Heat-bath dynamics of sequences of 4 letters with forbidden neighbours

Each site of an infinite chain holds one of a, b, c, d. There may be no string bd, cb, cc, da, dc or dd. All allowed configurations have equal weight. At rate 1 each site is redrawn given all the others. Bound the generator's gap Δ in equilibrium.

All bounds are rounded outwards (lower ones down, upper ones up). The percentage width comes from the printed bounds, as does the percentage after “at least”, which is rounded down.

Minus the generator is H = Σhᵢ, with projectors hᵢ = 1 − (conditional average over site i). In each context, with a dot for that site, the odds of a:b:c:d are
1:1:1:0 in a·a b·a
1:1:0:1 in a·b
1:1:0:0 in a·c b·b b·c
1:0:1:0 in a·d b·d
1:0:0:1 in c·b
Elsewhere its value is forced.
The moves connect all fillings of 3 or more sites, so only constants are invariant.

H² is H plus anticommutators, and only nearby ones can be negative. They obey {hᵢ,hⱼ} ≥ −c(hᵢ + hⱼ), with c the largest canonical correlation below 1 between the two sites, given the rest. The leading cases, one for each nonzero value:
context | joint weights | c²
a··a | [[1,1,1,0], [1,1,1,0], [1,0,0,0], [0,1,0,0]] | (9x − 1)(3x − 1) = 0, x = 1/3
a··b | [[1,1,0,1], [1,1,0,0], [1,0,0,1], [0,1,0,0]] | 36x² − 17x + 1 = 0, x = (17 + √145)/72
a··d | [[1,0,1,0], [1,0,1,0], [1,0,0,0], [0,0,0,0]] | 1/6
b··a | [[1,1,1,0], [1,1,1,0], [1,0,0,0], [0,0,0,0]] | 2/9
b··b | [[1,1,0,1], [1,1,0,0], [1,0,0,1], [0,0,0,0]] | (36x − 1)(4x − 1) = 0, x = 1/4
So c ≤ 0.636: H² ≥ (1 − 2c)H has coefficient −0.272 and fails.

The transfer matrix on a, b, c, d is [[1,1,1,1], [1,1,1,0], [1,0,0,1], [0,1,0,0]]. From x⁴ − 2x³ − x² − 2x − 1 = 0 its top eigenvalue is 2.697, with left vector (1, 0.9673, 0.7295, 0.6413) and right (1, 0.8791, 0.4917, 0.3260). Unrounded, these give P(aa) = 0.1533, P(ab) = 0.1348, P(ac) = 0.0754, P(ad) = 0.0500, P(ba) = 0.1483, P(bb) = 0.1304, P(bc) = 0.0729, P(ca) = 0.1119, P(cd) = 0.0365, P(db) = 0.0865.

Upper bounds. A test function Σₓe^(ikx)uₓ gives Δ ≤ f/S, its Dirichlet form over its variance, per site. Below, [w] is 1 where the string w occurs and 0 elsewhere. For u = [c] − [d] at k = 2π/3, f sums probability × rate × |change|² over one direction of each move that contributes: (c→a)a 0.1119 × 1/3 × 1; (c→a)d 0.03647 × 1/2 × 1; (c→b)a 0.1119 × 1/3 × 1; a(d→a) 0.04999 × 1/3 × 1; a(d→b) 0.04999 × 1/3 × 1; c(d→a) 0.03647 × 1/2 × 1. S is the Fourier sum of the covariances at all distances, and both come from unrounded values. The best few distinct bounds from each length of string, with k the best multiple of π/2 or π/3 for each u:
u | mean | covariance at distance 0, 1, … | k | S | f | Δ ≤
[d] | 0.0865 | 0.0790, −0.00747, −0.00747 | 2π/3 | 0.0960 | 0.0516 | 0.538
[a] − [c] | 0.265 | 0.492, −0.104, 0.0232 | π | 0.752 | 0.400 | 0.532
[b] − [d] | 0.265 | 0.368, −0.0264, −0.0415 | π/2 | 0.4590 | 0.2445 | 0.533
[c] − [d] | 0.0619 | 0.231, −0.0403, −0.0149 | 2π/3 | 0.2937 | 0.1444 | 0.492
[ca] | 0.112 | 0.0994, −0.0125, 0.00287 | π | 0.1326 | 0.09281 | 0.700
[db] | 0.0865 | 0.0790, −0.00747, −0.00747 | 2π/3 | 0.0960 | 0.0516 | 0.538
Optimizing u on 2, 3, 4, 5 sites (6, 17, 46, 124 parameters, 0.08 s) gives Δ ≤ 0.309, 0.2950, 0.2939, 0.2938 at k = 9π/16.

Lower bounds. Let εₘ be the least nonzero level of m consecutive terms with the worst fixed boundary. Terms more than 1 apart commute, so their products are ≥ 0, and ‖h‖ ≤ 1. Squaring the block and adding its translates, as Knabe did, then gives Δ ≥ (mεₘ − 1)/(m − 1). Gosset and Mozgunov's weights j(m + 1 − j) on the terms give (35/32)(ε₅ − 1/7) at m = 5. A semidefinite program also finds a γ for which H² − γH splits into positive m-term pieces and positive distant products, so Δ ≥ γ.
m | largest matrix | εₘ ≥ | that boundary | Knabe | Gosset–Mozgunov | unknowns in the program | γ | seconds
2 | 8 | 0.3648 | a…b | none | none | 15 | 0.0738 | 0.05
3 | 22 | 0.2959 | c…b | none | none | 165 | 0.264 | 0.1
4 | 59 | 0.2997 | c…c | 0.0662 | 0.118 | 1362 | 0.2876 | 1
5 | 159 | 0.3068 | c…b | 0.1335 | 0.179 | – | not run | 0.07

So 0.2876 ≤ Δ ≤ 0.2938, a width of 2.1% of the upper bound. The level ε₅ exceeds Δ by at least 4.4%.